Delsarte–Yudin bounds for 22 axes on ℝP² with the image-screened repulsion 1/r − 1/√(r² + 0.25)

N = 22 undirected axes in ℝ³ act as classical particles. Two at an angle θ have the distance r = sin θ. The energy E sums 1/r − 1/√(r² + 0.25) over all 231 pairs, and E₀ is its minimum.

Bounds are rounded outwards (lower ones down, upper ones up). Gaps come from the printed bounds, and shares of the gap are rounded so that they add up.

Write 1/r − 1/√(r² + 0.25) as f(t), with t = cos²θ. The zonal polynomials of ℝP² are P₁ = (3t − 1)/2, P₂ = (35t² − 30t + 3)/8, P₃ = (231t³ − 315t² + 105t − 5)/16, P₄ = (6435t⁴ − 12012t³ + 6930t² − 1260t + 35)/128, P₅ = (46189t⁵ − 109395t⁴ + 90090t³ − 30030t² + 3465t − 63)/256, P₆ = (676039t⁶ − 1939938t⁵ + 2078505t⁴ − 1021020t³ + 225225t² − 18018t + 231)/1024, … By the addition theorem, each structure factor S_k = 1 + (1/11) Σ_pairs P_k(t) is a sum of squares. For h = Σ c_k P_k,
E = 242 c₀ − 11 h(1) + Σ_pairs (f − h) + 11 Σ_(k≥1) c_k S_k,
so E₀ ≥ 242 c₀ − 11 h(1) if h ≤ f and c₁, c₂, … ≥ 0.

Where should h touch f? The uniform moments are ⟨t^j⟩ = 1/3, 1/5, 1/7, 1/9, 1/11, 1/13, … If S₁ to S_m vanished, a particle's 21 partners would have Σ t^j = 22⟨t^j⟩ − 1 = 19/3, 17/5, 15/7, 13/9, 1, 9/13, … up to j = m. Rule m, the Gauss or Radau quadrature for these sums, puts w partners at each root t of a polynomial. As f's derivatives are nonnegative, its Hermite interpolant there is an h ≤ f. Each has c_k ≥ 0, and proves E₀ ≥ 11 Σ w f. The last column is the rule's own 1 + Σ w P_(m+1)(t), which no real configuration can make negative. All entries are calculated from the unrounded t and w.
m | polynomial | t (w) | f(t) | lower bound | S_(m+1)
1 | 63t − 19 | 0.302 (21) | 0.1697 | 39.2 | −6.5
2 | t(95t − 51) | 0 (9.2), 0.537 (11.8) | 0.1056, 0.2852 | 47.70 | −4.6
3 | 140t² − 105t + 9 | 0.099 (13.29), 0.651 (7.71) | 0.1214, 0.4011 | 51.75 | −2.8
4 | t(189t² − 175t + 30) | 0 (5.48), 0.227 (9.57), 0.699 (5.95) | 0.1056, 0.1487, 0.4751 | 53.125 | −0.48
5 | 1617t³ − 1575t² + 315t − 5 | 0.017 (6.69), 0.253 (8.55), 0.703 (5.76) | 0.1081, 0.1556, 0.4834 | 53.217 | 4.6
At m = 6, the rule has a root outside (0, 1). Rule 5 has S₇ = 1.6, S₈ = −2.3, S₉ = 2.3, S₁₀ = −0.34, S₁₁ = 2.1.

For an explicit h of degree 5, round the nodes to 0.02, 0.02, 0.25, 0.25, 0.7, 0.7 (doubled where h is tangent). Calculated unrounded and shown to 5 decimals, f's divided differences are
order 0: 0.10848, 0.10848, 0.1547, 0.1547, 0.47734, 0.47734
order 1: 0.14885, 0.20095, 0.2698, 0.71698, 1.81709
order 2: 0.2265, 0.29937, 0.99374, 2.44468
order 3: 0.31682, 1.02113, 3.22431
order 4: 1.03576, 3.23997
order 5: 3.24148
h = 0.10848 + 0.14885(t − 0.02) + 0.2265(t − 0.02)² + 0.31682(t − 0.02)²(t − 0.25) + 1.03576(t − 0.02)²(t − 0.25)² + 3.24148(t − 0.02)²(t − 0.25)²(t − 0.7)
= 0.10553 + 0.1465t + 0.02363t² + 1.2515t³ − 2.98368t⁴ + 3.24148t⁵
= 0.30104 + 0.63498 P₁ + 0.48202 P₂ + 0.25561 P₃ + 0.09336 P₄ + 0.01797 P₅.
Here f − h = (t − 0.02)²(t − 0.25)²(t − 0.7)² f⁽⁶⁾(ξ)/720 ≥ 0, h(1) = 1.785 and E₀ ≥ 53.21.

Rule 5 violates S₈ ≥ 0. Linear programs go further, with h ≤ f proved in interval arithmetic.
degree | k > 5 held at S_k ≈ 0 | nearest shells t (w) with w ≥ 0.01, uncertified | lower bound | next S_k ≤ −0.002 (k ≤ 20) | seconds
8 | 8 | 0.113 (3.7), 0.275 (6.9), 0.704 (5.71) | 53.230 | S₉ = −0.92 | 0.07
9 | 8, 9 | 0.186 (5.88), 0.314 (3.86), 0.705 (5.67) | 53.237 | S₁₈ = −0.69 | 0.08
18 | 8, 9, 15, 18 | 0.2 (4.34), 0.318 (3.57), 0.705 (5.67) | 53.237 | – | 0.1

The best of 1000 numerical descents has, numerically, the point group Oh and 3 kinds of site (12 + 6 + 4), with t from 0 to 0.731. Its verified energy gives 53.237 ≤ E₀ ≤ 53.352. Relative to the upper bound, the gap is 27% at degree 1, 11% at 2, 3.0% at 3, 0.43% at 4, 0.25% at 5, 0.23% at 8, 0.22% at 9 and 0.22% at 18.

Of the remaining gap of 0.115, Σ (f − h) supplies 25.2% (all shares are uncertified, and from unrounded values). Here the trial's pairs are assigned to the relaxed optimum's nearest shell in t:
r | partners, relaxed | partners, trial | share of gap
0.543 | 5.67 | 5.45 | 17.1%
0.826 | 3.57 | 3.82 | 7.6%
0.895 | 4.34 | 3.27 | under 0.1%
0.913 | 1.82 | 2.73 | 0.1%
0.995 | 4.00 | 3.27 | 0.4%
1.000 | 1.60 | 2.45 | under 0.1%
The S_k supply 74.8%, with 0.6% from those that the next table leaves out. Forbidding P_k at degree 18 adds the last column to the relative gap. A 0 means zero within the solvers' tolerance.
k | c_k | relaxed S_k | trial S_k | share of gap | loss
1 | 0.646 | 0 | 0 | 0% | 50%
2 | 0.496 | 0 | 0.00014 | 0.7% | 23%
3 | 0.269 | 0 | 0.0028 | 7.1% | 8.5%
4 | 0.104 | 0 | 0.030 | 30.4% | 2.3%
5 | 0.0229 | 0 | 0.15 | 32.6% | 0.071%
6 | 0 | 4.9 | 4.5 | 0% | 0
7 | 0 | 0.37 | 0.45 | 0% | 0
8 | 0.00171 | 0 | 0.21 | 3.4% | 0.025%

No slack term can exceed the gap, so a ground state has every r ≥ 0.37 (by interval bounds on the last f − h; the trial's least is 0.519) and S₁ ≤ 0.115/(11c₁) ≤ 0.017.